Slowest relaxation of a stirred mixture of 3 species

N particles react by
2A ⇌ A + B, k = 3 forward, 3 back
2A ⇌ 2C, k = 1 forward, 1 back
A + B ⇌ A + C, k = 3 forward, 3 back
A + B ⇌ B + C, k = 3 forward, 3 back
A + C ⇌ 2B, k = 1 forward, 1 back
at rates k·nn′/N, or k·n(n − 1)/N for like reactants. Bound the master equation's least nonzero decay rate Δ, over all compositions, as N → ∞.

All bounds are rounded outwards (lower ones down, upper ones up). The percentage width comes from the printed bounds.

Write dp/dt = −Hp/N. Detailed balance holds at A:B:C = 1:1:1, so H is similar to a sum of positive terms hᵢⱼ, one for each pair of particles. Two particles: H = [[8,−3,0,0,0,−2], [−6,9,−3,0,−3,0], [0,−3,4,−2,0,0], [0,0,−1,2,0,0], [0,−3,0,0,3,0], [−2,0,0,0,0,2]] on AA,AB,AC,BB,BC,CC. So a pair term has norm at most 13.949.

Upper bounds. The fractions obey a′ = −5a² − ac + b² + 3bc + 2c², b′ = 3a² − 6ab + 5ac − 2b², c′ = 2a² + 6ab − 4ac + b² − 3bc − 2c². Near an equilibrium, linear observables are eigenfunctions up to an error of order 1/√N, so each nonzero eigenvalue x of the linearized dynamics is at least Δ. Its matrix is minus the Jacobian. For example, by composition A:B:C,
1:1:1 has [[11,−5,−6], [−5,10,−5], [−6,−5,11]]/3, x(x − 5)(3x − 17) = 0, so Δ ≤ 5.

Lower bounds. H² sums products of pair terms that coincide (≥ 0), share one particle (T) or are disjoint (R ≥ 0). If T + tR ≥ κH for n particles and some fixed t, averaging over the n-subsets of N particles gives T + tR(n − 3)/(N − 3) ≥ κH(N − 2)/(n − 2). For large N the left side is at most H², so Δ ≥ κ/(n − 2). For n = 3, κ is the least generalized eigenvalue away from the zero mode. On the class of connected states on which H acts:
AAA,AAB,AAC,ABB,ABC,ACC,BBB,BBC,BCC,CCC: H = [[24,−6,0,0,0,−2,0,0,0,0], [−18,26,−6,−6,−3,0,0,0,−2,0], [0,−6,16,−2,−3,0,0,0,0,−6], [0,−6,−2,20,−3,0,0,−6,0,0], [0,−6,−6,−6,16,−6,−6,0,−6,0], [−6,0,0,0,−3,10,0,−2,0,0], [0,0,0,0,−1,0,6,0,0,0], [0,0,0,−6,0,−2,0,8,0,0], [0,−2,0,0,−3,0,0,0,8,0], [0,0,−2,0,0,0,0,0,0,6]], T = [[438,−198,18,36,15,−48,0,4,12,0], [−594,558,−144,−150,−57,42,18,18,−30,36], [54,−144,186,−6,−30,0,18,12,12,−72], [108,−150,−6,254,−45,30,0,−96,18,12], [90,−114,−60,−90,190,−78,−96,24,−60,0], [−144,42,0,30,−39,72,18,−24,0,0], [0,6,6,0,−16,6,24,0,6,0], [12,18,12,−96,12,−24,0,62,0,0], [36,−30,12,18,−30,0,18,0,42,0], [0,12,−24,4,0,0,0,0,0,24]], κ = 1.928
So Δ ≥ 1.92.

Lower bounds on Δ as n grows. Knabe's version uses only the n-particle gap ε and the pair term's norm, and the other columns are κ/(n − 2):
n | largest matrix | gap ε of H ≥ | Knabe (ε − 13.949)/(n − 2) | t = 0 | t = 1 | t = 100 | seconds
3 | 10 | 5.004 | none | 1.92 | 1.92 | 1.92 | 0.02
4 | 15 | 10.3 | none | 2.38 | 2.86 | 4.909 | 0.02
5 | 21 | 16.13 | 0.727 | 2.61 | 3.37 | 4.959 | 0.02
7 | 36 | 26.39 | 2.4882 | 2.90 | 3.88 | 4.980 | 0.02
10 | 66 | 41.48 | 3.44 | 3.13 | 4.24 | 4.989 | 0.04
15 | 136 | 66.54 | 4.04 | 3.28 | 4.50 | 4.9937 | 0.08
25 | 351 | 116.5 | 4.45 | 3.37 | 4.70 | 4.9965 | 0.5

So 4.9965 ≤ Δ ≤ 5, a width of 0.070% of the upper bound. A worst state (uncertified) at n = 25, t = 100 has mean composition 32:35:33%, against 33:33:33% (100% in all before rounding) for the best equilibrium above.